Bound states of a network with six attractive vertices and four leads

The wires are AD, BE, BL, EH, FG, GJ, GN, JK, MN of length 1; AB, BC, CF, HI, JL, JM of length 2. Half-infinite leads start at C, G, I and M. A continuous ψ has the energy ∫ψ′² + Σαψ(vertex)², with α = −1 at B, F, G, J, K and L; α = 0 at C and D; α = 2 at A, E, H, I, M and N. Count the levels λ = −κ² below the continuum, and bound them.

Bounds on λ and κ are rounded outwards (lower ones down, upper ones up), and for the supersolution κ coth κℓ is rounded down and κ/sinh κℓ up. Percentages and factors come from the printed bounds, and are rounded up.

For given vertex values, named after the vertices, the least energy is approached with ψ linear on the wires and nearly constant on the leads:

7A²/2 + 2B² + C² + D² + 4E² + F²/2 + 2G² + 7H²/2 + 5I²/2 + 2J² + L²/2 + 7M²/2 + 4N² − AB − 2AD − BC − 2BE − 2BL − CF − 2EH − 2FG − 2GJ − 2GN − HI − 2JK − JL − JM − 2MN
= (D − A)² + (5/2)(A − B/5)² + (5/2)(I − H/5)² + (17/5)(H − 5E/17)² + (63/17)(E − 17B/63)² + (1027/630)(B − 315C/1027 − 630L/1027)² + (1739/2054)(C − 1027F/1739 − 630L/1739)² + (356/1739)(F − 1739G/356 − 315L/356)² − (137/356)(L + 315G/137 + 178J/137)² − (233/274)(G − 41J/233 + 274N/233)² + (7/2)(M − J/7 − 2N/7)² + (7976/1631)(N − 65J/997)² + (2576/997)(J − 997K/2576)² − (997/2576)K².

With three negative squares, there are exactly three negative levels.

Cutting every wire at its midpoint lowers all levels, and forcing ψ = 0 at a vertex's neighbours raises the lowest. Either way, each attractive vertex is left at the centre of a star, whose κ solves one equation.

vertex | cut star | pinned star
B, J | κ[2 tanh(κ/2) + 2 tanh(κ)] = 1, κ ≤ 0.602 | unbound: Σ1/ℓ = 3 ≥ 1
F, L | κ[tanh(κ/2) + tanh(κ)] = 1, κ ≤ 0.888 | unbound: Σ1/ℓ = 3/2 ≥ 1
G | κ[1 + 3 tanh(κ/2)] = 1, κ ≤ 0.553 | unbound: Σ1/ℓ = 3 ≥ 1
K | κ[tanh(κ/2)] = 1, κ ≤ 1.544 | unbound: Σ1/ℓ = 1 ≥ 1

So λ₁ ≥ −2.39. No pinned star binds, though the network does.

For given vertex values, the least energy plus κ²∫ψ² is a quadratic form. Its matrix Q has the diagonal α + κ×(leads) + Σκ coth κℓ and the off-diagonals −κ/sinh κℓ. At κ = 0.91, (κ coth κℓ, κ/sinh κℓ) is (1.261, 0.875) for ℓ = 1; (0.959, 0.303) for ℓ = 2. Rounded down and applied to (1, 2, 1, 1, 1, 4, 5, 1, 1, 15, 51, 6, 2, 2), Q gives

A: 4.220×1 − 0.303×2 − 0.875×1 = 2.739
B: 3.440×2 − 0.303×(1 + 1) − 0.875×(1 + 6) = 0.149
C: 2.828×1 − 0.303×(2 + 4) = 1.01
D: 1.261×1 − 0.875×1 = 0.386
E: 4.522×1 − 0.875×(2 + 1) = 1.897
F: 1.220×4 − 0.303×1 − 0.875×5 = 0.202
G: 3.693×5 − 0.875×(4 + 15 + 2) = 0.09
H: 4.220×1 − 0.875×1 − 0.303×1 = 3.042
I: 3.869×1 − 0.303×1 = 3.566
J: 3.440×15 − 0.875×(5 + 51) − 0.303×(6 + 2) = 0.176
K: 0.261×51 − 0.875×15 = 0.186
L: 1.220×6 − 0.875×2 − 0.303×15 = 1.025
M: 5.130×2 − 0.303×15 − 0.875×2 = 3.965
N: 4.522×2 − 0.875×(5 + 2) = 2.919

Such a positive vector with no negative row (a supersolution) makes Q positive semidefinite, so λ₁ ≥ −0.8281. In general Q has one negative pivot for each level below −κ². Take the pivots from A to N.

At κ = 0.899 they are 4.21, 3.39, 2.77, 1.07, 4.28, 1.17, 3.01, 4.03, 3.83, 3.16, 0.012, 0.332, 3.29, 1.25, and at 0.898 the negative one is N's −0.32, so −0.8083 ≤ λ₁ ≤ −0.8064.
At κ = 0.354 they are 3.62, 2.19, 1.42, 0.769, 3.61, 0.471, 0.444, 3.35, 2.87, 0.080, −12.0, 0.040, 3.98, 0.0047, and at 0.353 the negative ones are K's −21 and N's −0.25, so −0.12532 ≤ λ₂ ≤ −0.12460.
At κ = 0.213 they are 3.54, 2.02, 1.16, 0.727, 3.49, 0.338, −0.654, 3.27, 2.67, 3.59, −0.259, 0.052, 3.76, 0.0066, and at 0.212 the negative ones are G's −0.66, K's −0.26 and N's −0.13, so −0.04537 ≤ λ₃ ≤ −0.04494.

Against those upper bounds, κ² of the deepest cut stars overstates the binding energies by at most a factor of 3.0, a factor of 6.4 and a factor of 18, and the supersolution, with κ set just above the numerical ground state's, overstates the first by at most 2.7%.